Young-diagram inequalities for an SU(3) strip with two sites and five squares per cell

For each n ∈ ℤ, the sites aₙ and bₙ have three states (colours), P swaps two sites, and

H = Σₙ [P(aₙ, bₙ) + P(aₙ, aₙ₊₁) + P(bₙ, bₙ₊₁) + P(bₙ, aₙ₊₂)].

Bound the ground-state energy per cell, e, in exact rationals.

Bounds and percentage ranges are rounded outwards (lower ends down, upper ends up), but values after ≈ are rounded to the nearest. The gap and percentages come from the printed bounds.

Averaged over n, let x = ⟨P(aₙ, bₙ) + P(bₙ, aₙ₊₂)⟩/2 and y = ⟨P(aₙ, aₙ₊₁) + P(bₙ, bₙ₊₁)⟩/2, so that e = 2x + 2y. A block here is two groups of sites, with one coupling inside each and one between them. The sum P(A) of all swaps in a group equals Σ(column − row) over the boxes of its Young diagram, which has at most three rows and is written by row lengths. The swaps across are P(A; B) = P(A ∪ B) − P(A) − P(B), and α⊗β → γ gives the diagrams of A, B and A ∪ B. A block's lowest level, averaged over its images under the lattice's symmetries, is a linear inequality on the means, and a linear program combines these.

Single bonds give x ≥ −1 and y ≥ −1, so e ≥ −2 − 2 = −4. Such blocks of three gain nothing in x and y alone.

Blocks of four sites:
- P(a₁, b₂; b₁, a₂) is least for [11]⊗[2] → [211], at −2 + 1 − 1 = −2, tied with [2]⊗[11] → [211] and [2]⊗[2] → [22], so x + y ≥ −1 (the last optimum had −2).
Then e = 2(x + y) ≥ −2. An optimal point is x = −1, y = 0. Such blocks of five or six gain nothing in x and y alone.

Bring in the uncoupled p = ⟨P(bₙ, aₙ₊₁)⟩, q = ⟨P(aₙ, bₙ₊₁) + P(bₙ, aₙ₊₃)⟩/2 and r = ⟨P(aₙ, aₙ₊₂) + P(bₙ, bₙ₊₂)⟩/2, which must cancel in the end:
- 3P(b₁, a₂, b₃, a₄; b₂, a₃) − P(b₁, a₂, b₃, a₄) is least for [22]⊗[2] → [222], at 3(−3 − 0 − 1) − 0 = −12, tied with [4]⊗[11] → [411] and [4]⊗[2] → [42], so 6x + 6y − p − q − r ≥ −6.
- P(a₁, b₃, a₄; b₁, b₂, a₃) + 2P(b₁, b₂, a₃) is least for [111]⊗[111] → [222], at (−3 + 3 + 3) + 2×(−3) = −3, tied with four others, so 5x + 4y + 2p + 2q + 2r ≥ −3.
- P(a₁, b₃, a₄; a₂, b₂, a₃) + 2P(a₂, b₂, a₃) is least for [111]⊗[111] → [222], at (−3 + 3 + 3) + 2×(−3) = −3, tied with four others, so 4x + 5y + 2p + 2q + 2r ≥ −3.
Then e = (8/33)(6x + 6y − p − q − r) + (2/33)(5x + 4y + 2p + 2q + 2r) + (2/33)(4x + 5y + 2p + 2q + 2r) ≥ −16/11 − 2/11 − 2/11 = −20/11 ≈ −1.8182. An optimal point is x = −5/11, y = −5/11, p = 10/11, q = −2/11, r = −2/11.

All two-group blocks of up to six among seven consecutive sites (ordered a₁, b₁, a₂, …), with 7 unknowns, stay at −20/11. The uncoupled p, q and r were picked with hindsight, by trying subsets of the means in this program's certificate.

From above, take products of antisymmetrized blocks. A swap is −1 inside one, and between blocks its mean is the chance of equal colours. Periods of 1, 2, 3 and 4 cells were searched.
- Single sites, repeated every two cells: give colour 1 to a₁, b₂ and colour 2 to b₁, a₂. Then x = 0 and y = 0, so e ≤ 0.
- Pairs, repeated every three cells: antisymmetrize b₁b₂ in colours {1, 2} and a₂a₃ in colours {1, 2}; give colour 3 to a₁, b₃. Then x = (4×0 + 2×1/2)/6 = 1/6 and y = (4×0 − 2×1)/6 = −1/3, so e ≤ −1/3 ≈ −0.3333.
- Up to three sites, repeated every three cells: antisymmetrize a₁b₁a₂ in a singlet and b₂a₃b₃ in a singlet. Then x = (−2×1 + 4×1/3)/6 = −1/9 and y = (−2×1 + 4×1/3)/6 = −1/9, so e ≤ −4/9 ≈ −0.4444.

Numerically, weighted clusters of 9 sites certify e ≥ −1.605 (1 s), and a matrix-product state of bond dimension 32 certifies e ≤ −1.414 (2 s). The gap between the rational bounds −20/11 and −4/9 is 1.37, about 50% of the best upper bound's depth below the infinite-temperature energy of 4/3. By the numerical bounds, the rational lower bound's own error is 15 to 30% of that gap.

The matrix-product state has x = −0.354, y = −0.353, p = 1.000, q = 0.128 and r = 0.128 (uncertified). Its excess over −20/11, which includes its own error, is the sum of each inequality's slack times its multiplier:

inequality | slack | multiplier | product
6x + 6y − p − q − r ≥ −6 | 0.502 | 8/33 | 0.122
5x + 4y + 2p + 2q + 2r ≥ −3 | 2.330 | 2/33 | 0.141
4x + 5y + 2p + 2q + 2r ≥ −3 | 2.331 | 2/33 | 0.141

These products, from the rounded means, add up to 0.404.

With coupling J on the y bonds, e = 2x + 2Jy. Leaving out the uncoupled pairs, the inequalities above give:

J | optimal x, y | e ≥
0 to 1 | −1, 0 | −2
1 to 4 | 0, −1 | −2J